Ground-state positivity for five Pauli strings on five qubits

Each site has a spin ½ with Pauli matrices X, Y, Z, and a string is a product of these. Without a trial state, bound ⟨O⟩ from below in every ground state, for
  (a) H = −2Y₁Z₅ + X₂X₃ + 3Z₁Y₂Z₄ + 2X₁X₄Z₅ − Z₃Z₄X₅
    O = −X₁X₄Z₅
  (b) H = Y₁Z₅ − X₂X₃ − Z₁Y₂Z₄ − X₁X₄Z₅ − Z₃Z₄X₅
    O = X₂X₃
  (c) H = 3Y₁Z₅ + X₂X₃ − 3Z₁Y₂Z₄ + 3X₁X₄Z₅ − 3Z₃Z₄X₅
    O = −Y₁Z₅

Lower bounds are rounded down. Percentages come from the rounded numbers as printed.

(a) No operator A can lower a ground state's energy E₀, so ⟨A†[H, A]⟩ = ⟨A†(H − E₀)A⟩ ≥ 0. Write Re for the Hermitian part. Squares have nonnegative means in any state. A commutator with H has mean 0 in any eigenstate. Take
  A₁ = 7Y₁ − 3iZ₁X₄Z₅ + 3iX₁Y₂Z₄
    [H, A₁] = −12X₁X₄ − 12Z₁Y₂Z₄Z₅ − 6X₁Z₂X₃Z₄ − 42iX₁Y₂Z₄ + 30Y₂Y₄Z₅ − 30Y₁ + 28iZ₁X₄Z₅
    Re(A₁†[H, A₁]) = −420 + 72Y₁Z₅ − 18X₂X₃ − 474Z₁Y₂Z₄ + 420Y₁Y₂Y₄Z₅ − 376X₁X₄Z₅ − 72Y₂Y₄
  A₂ = 5Z₁ + 6iY₁X₄Z₅ + iX₁Z₅
    [H, A₂] = −20iX₁Z₅ − 28Z₁ − 6Y₁Y₂Z₄Z₅ − 20iY₁X₄Z₅ − 2X₁Z₃Z₄Y₅
    Re(A₂†[H, A₂]) = −280 + 128Y₁Z₅ − 6Z₁Y₂Z₄ − 268X₁X₄Z₅ + 2Z₃Z₄X₅ + 36Y₂Y₄ − 12Z₁Z₃Y₄X₅
  A₃ = 3 + 6X₁X₄Z₅ + 2Y₁Z₅ + 2Z₁Y₂Z₄ − 5iZ₁X₄ − 3Y₁Y₂Y₄Z₅
    A₃†A₃ = 87 + 68X₁X₄Z₅ − 48Y₁Z₅ + 48Z₁Y₂Z₄ − 42Y₁Y₂Y₄Z₅ + 8Y₂Y₄
  i[H, Z₁X₄]/2 = 2X₁X₄Z₅ − 3Y₂Y₄ + 2Y₁Z₅ + Z₁Z₃Y₄X₅, whose mean is 0
Let W = 3Re(A₁†[H, A₁]) + 8Re(A₂†[H, A₂]) + 30A₃†A₃ + 104(i[H, Z₁X₄]/2), and compare it with O term by term:
operator | coefficient in W | in 1024·O
X₁X₄Z₅ | 3·(−376) + 8·(−268) + 30·68 + 104·2 = −1024 | −1024
Y₁Z₅ | 3·72 + 8·128 + 30·(−48) + 104·2 = 8 | 0
X₂X₃ | 3·(−18) = −54 | 0
Z₁Y₂Z₄ | 3·(−474) + 8·(−6) + 30·48 = −30 | 0
Y₁Y₂Y₄Z₅ | 3·420 + 30·(−42) = 0 | 0
Y₂Y₄ | 3·(−72) + 8·36 + 30·8 + 104·(−3) = 0 | 0
Z₃Z₄X₅ | 8·2 = 16 | 0
Z₁Z₃Y₄X₅ | 8·(−12) + 104 = 8 | 0
1 | 3·(−420) + 8·(−280) + 30·87 = −890 | 0
So 1024·O = W + 890 − 8Y₁Z₅ + 54X₂X₃ + 30Z₁Y₂Z₄ − 16Z₃Z₄X₅ − 8Z₁Z₃Y₄X₅. As ⟨W⟩ ≥ 0 and no string's mean exceeds 1 in size, ⟨O⟩ ≥ (890 − 8 − 54 − 30 − 16 − 8)/1024 = 387/512 ≥ 0.7558.

Numerically (uncertified) the least mean is 0.927, of which the bound proves 82%.

(b) Take
  A₁ = 11Z₃ − 5iX₂Y₃ + Z₁Y₂Z₃Z₄
    [H, A₁] = 2iX₁Y₂Z₃Z₄Z₅ + 22iX₂Y₃ − 10Z₃ + 10Z₁Z₂Y₃Z₄ + 10X₂X₃Z₄X₅
    Re(A₁†[H, A₁]) = −220 − 2Y₁Z₅ + 302X₂X₃ + 40Z₁Y₂Z₄ + 50Z₃Z₄X₅ + 10X₁Z₂X₃Z₄Z₅ + 10Z₁Z₂Y₃X₅
  A₂ = 5X₂X₃ − 3Z₃Z₄X₅ − 3iZ₁Z₂X₃Z₄ + 4iX₂Y₃Z₄X₅
    A₂†A₂ = 59 − 30Z₁Y₂Z₄ − 40Z₃Z₄X₅ − 18Z₁Z₂Y₃X₅ − 24X₂X₃ + 24Z₁Y₂Z₃X₅
  i[H, Z₁Z₂X₃Z₄]/2 = −X₁Z₂X₃Z₄Z₅ − Z₁Y₂Z₄ + X₂X₃ + Z₁Z₂Y₃X₅, whose mean is 0
Let W = Re(A₁†[H, A₁]) + A₂†A₂ + 10(i[H, Z₁Z₂X₃Z₄]/2):
operator | in W | in 288·O
X₂X₃ | 302 − 24 + 10 = 288 | 288
Y₁Z₅ | −2 | 0
Z₁Y₂Z₄ | 40 − 30 + 10·(−1) = 0 | 0
Z₃Z₄X₅ | 50 − 40 = 10 | 0
X₁Z₂X₃Z₄Z₅ | 10 + 10·(−1) = 0 | 0
Z₁Z₂Y₃X₅ | 10 − 18 + 10 = 2 | 0
Z₁Y₂Z₃X₅ | 24 | 0
1 | −220 + 59 = −161 | 0
So 288·O = W + 161 + 2Y₁Z₅ − 10Z₃Z₄X₅ − 2Z₁Z₂Y₃X₅ − 24Z₁Y₂Z₃X₅. Thus ⟨O⟩ ≥ (161 − 2 − 10 − 2 − 24)/288 = 41/96 ≥ 0.4270.

Numerically the least mean is 0.527, of which the bound proves 81%.

(c) Take
  A₁ = 3X₁X₄Z₅ + iZ₁X₄
    [H, A₁] = −18iZ₁X₄ − 6X₁X₄Z₅ + 6Y₂Y₄ + 6Y₁Z₅ + 6Z₁Z₃Y₄X₅
    Re(A₁†[H, A₁]) = −36 − 60Y₁Z₅ + 6Z₁Y₂Z₄ − 6X₁X₄Z₅ + 6Z₃Z₄X₅
  A₂ = 3 − Z₁Y₂Z₄ + X₁X₄Z₅ − Z₃Z₄X₅ + iZ₁X₄
    A₂†A₂ = 13 − 6Z₁Y₂Z₄ + 6X₁X₄Z₅ − 6Z₃Z₄X₅ + 2Y₁Y₂Y₄Z₅ + 2Z₁Y₂Z₃X₅ + 2Y₂Y₄ − 2X₁Z₃Y₄Y₅ + 2Y₁Z₅ + 2Z₁Z₃Y₄X₅
  i[H, Z₁X₄]/2 = −3X₁X₄Z₅ + 3Y₂Y₄ + 3Y₁Z₅ + 3Z₁Z₃Y₄X₅, whose mean is 0
Let W = 4Re(A₁†[H, A₁]) + 3A₂†A₂ − 2(i[H, Z₁X₄]/2):
operator | in W | in 240·O
Y₁Z₅ | 4·(−60) + 3·2 − 2·3 = −240 | −240
Z₁Y₂Z₄ | 4·6 + 3·(−6) = 6 | 0
X₁X₄Z₅ | 4·(−6) + 3·6 − 2·(−3) = 0 | 0
Z₃Z₄X₅ | 4·6 + 3·(−6) = 6 | 0
Y₁Y₂Y₄Z₅ | 3·2 = 6 | 0
Z₁Y₂Z₃X₅ | 3·2 = 6 | 0
Y₂Y₄ | 3·2 − 2·3 = 0 | 0
X₁Z₃Y₄Y₅ | 3·(−2) = −6 | 0
Z₁Z₃Y₄X₅ | 3·2 − 2·3 = 0 | 0
1 | 4·(−36) + 3·13 = −105 | 0
So 240·O = W + 105 − 6Z₁Y₂Z₄ − 6Z₃Z₄X₅ − 6Y₁Y₂Y₄Z₅ − 6Z₁Y₂Z₃X₅ + 6X₁Z₃Y₄Y₅. Thus ⟨O⟩ ≥ (105 − 6 − 6 − 6 − 6 − 6)/240 = 5/16 = 0.3125.

Numerically the least mean is 0.330, of which the bound proves 95%.